Four particles on a line with contact forces, of masses 2, 2, 2 and 3

In the 1D continuum (ħ = 1), four particles with masses 2, 2, 2 and 3 have
H = p₁²/4 + p₂²/4 + p₃²/4 + p₄²/6 + δ(x₁₂) − δ(x₁₃) − 3δ(x₁₄) − δ(x₂₃) − 3δ(x₂₄) − 2δ(x₃₄).
E is the bottom of the spectrum at zero total momentum, with no exchange symmetry imposed. Here xᵢⱼ = xᵢ − xⱼ.

Final and intermediate bounds are rounded outwards (lower ones down, upper ones up). Percentage gaps come from the printed bounds.

1. Pairs. If the momentum k is conjugate to a separation x, the lowest level of ak² − gδ(x) is −g²/(4a). A sum of such terms is at least the sum of their minima, and repulsions can be dropped. If each particle splits its kinetic energy equally among its attractive pairs, they get a = 5/24, 13/72, 5/24, 13/72, 5/36, and E ≥ −(2/(5/24) + 2·9/(13/72) + 4/(5/36))/4 = −2244/65 ≥ −34.53.

2. Local energy. The kinks of ψ = exp(−0.2(−5|x₁₂| + 5|x₁₃| + 18|x₁₄| + 5|x₂₃| + 18|x₂₄| + 12|x₃₄|)) cancel every δ. With the particles in a given order, ψ decays along each gap at a rate that sums the coefficients across it. Let Q = Σ (change of rate at a particle)²/(its mass). With rates in units of 0.2, Hψ/ψ = −0.02Q. Up to symmetry the orders are
1234: rates 18, 46, 48; Q = 18²/2 + 28²/2 + 2²/2 + 48²/3 = 1324
1243: rates 18, 46, 22; Q = 18²/2 + 28²/2 + 24²/3 + 22²/2 = 988
1324: rates 18, 30, 48; Q = 18²/2 + 12²/2 + 18²/2 + 48²/3 = 1164
1342: rates 18, 30, 18; Q = 18²/2 + 12²/2 + 12²/3 + 18²/2 = 444
1423: rates 18, 30, 22; Q = 18²/2 + 12²/3 + 8²/2 + 22²/2 = 484
3124: rates 22, 30, 48; Q = 22²/2 + 8²/2 + 18²/2 + 48²/3 = 1204
By Barta's inequality the worst order, 1234, gives E ≥ −0.02·1324 = −26.48.

3. The same ψ as a trial state. An order's weight is its relative multiplicity (1 unless marked) over the product of its rates:
Σ weights = 1/39744 + 1/18216 + 1/25920 + 1/9720 + 1/11880 + 1/31680 ≤ 0.00033726,
Σ weights·Q = 1324/39744 + 988/18216 + 1164/25920 + 444/9720 + 484/11880 + 1204/31680 ≥ 0.25688,
so E ≤ −0.02·0.25688/0.00033726 ≤ −15.23.

Result: −26.48 ≤ E ≤ −15.23. Relative to the trial state's total binding, 15.23, the gaps are 127% (equal shares) and 73.9% (local energy). Orders equivalent to 1234 hold 7.5% of ψ², and those equivalent to 1342, with the largest weight, hold 30.5%.

The same argument bounds each pair of fragments. Their largest Q (0 for one without attraction) add up to one of these values, each shown for one split:
234 and 1: 23²/2 + 7²/2 + 30²/3 = 589
124 and 3: 13²/2 + 23²/2 + 36²/3 = 781
123 and 4: 10²/2 + 10²/2 = 100
34 and 12: 12²/2 + 12²/3 = 120
24 and 13: 18²/2 + 18²/3 + 5²/2 + 5²/2 = 295
So the break-up threshold is at least −0.02·781 = −15.62, which is too low for −15.23 to prove binding.

Second case. Four particles with masses 2, 2, 2 and 3 have
H = p₁²/4 + p₂²/4 + p₃²/4 + p₄²/6 − δ(x₁₂) − 2δ(x₁₃) − 3δ(x₁₄) − 2δ(x₂₃) − 3δ(x₂₄) + δ(x₃₄).

1. Pairs. If each particle splits its kinetic energy equally among its attractive pairs, they get a = 1/6, 5/24, 1/6, 5/24, 1/6, and E ≥ −(1/(1/6) + 2·4/(5/24) + 2·9/(1/6))/4 = −38.1.

2. Local energy. The kinks of ψ = exp(−0.2(5|x₁₂| + 10|x₁₃| + 18|x₁₄| + 10|x₂₃| + 18|x₂₄| − 6|x₃₄|)) cancel every δ. With rates in units of 0.2, Hψ/ψ = −0.02Q. Up to symmetry the orders are
1234: rates 33, 56, 30; Q = 33²/2 + 23²/2 + 26²/2 + 30²/3 = 1447
1243: rates 33, 56, 14; Q = 33²/2 + 23²/2 + 42²/3 + 14²/2 = 1495
1324: rates 33, 27, 30; Q = 33²/2 + 6²/2 + 3²/2 + 30²/3 = 867
1342: rates 33, 27, 33; Q = 33²/2 + 6²/2 + 6²/3 + 33²/2 = 1119
1423: rates 33, 27, 14; Q = 33²/2 + 6²/3 + 13²/2 + 14²/2 = 739
3124: rates 14, 27, 30; Q = 14²/2 + 13²/2 + 3²/2 + 30²/3 = 487
By Barta's inequality the worst order, 1243, gives E ≥ −0.02·1495 = −29.9.

3. The same ψ as a trial state.
Σ weights = 1/55440 + 1/25872 + 1/26730 + 1/29403 + 1/12474 + 1/11340 ≤ 0.00029647,
Σ weights·Q = 1447/55440 + 1495/25872 + 867/26730 + 1119/29403 + 739/12474 + 487/11340 ≥ 0.25656,
so E ≤ −0.02·0.25656/0.00029647 ≤ −17.30.

Result: −29.9 ≤ E ≤ −17.30. Relative to the trial state's total binding, 17.30, the gaps are 120% (equal shares) and 72.8% (local energy). Orders equivalent to 1243 hold 13.0% of ψ², and those equivalent to 3124, with the largest weight, hold 29.7%.

The same argument bounds each pair of fragments. Their largest Q (0 for one without attraction) add up to one of these values, each shown for one split:
234 and 1: 28²/2 + 24²/3 + 4²/2 = 592
124 and 3: 23²/2 + 13²/2 + 36²/3 = 781
123 and 4: 15²/2 + 5²/2 + 20²/2 = 325
34 and 12: 5²/2 + 5²/2 = 25
24 and 13: 18²/2 + 18²/3 + 10²/2 + 10²/2 = 370
So the break-up threshold is at least −0.02·781 = −15.62, and the cluster is bound by at least 1.68.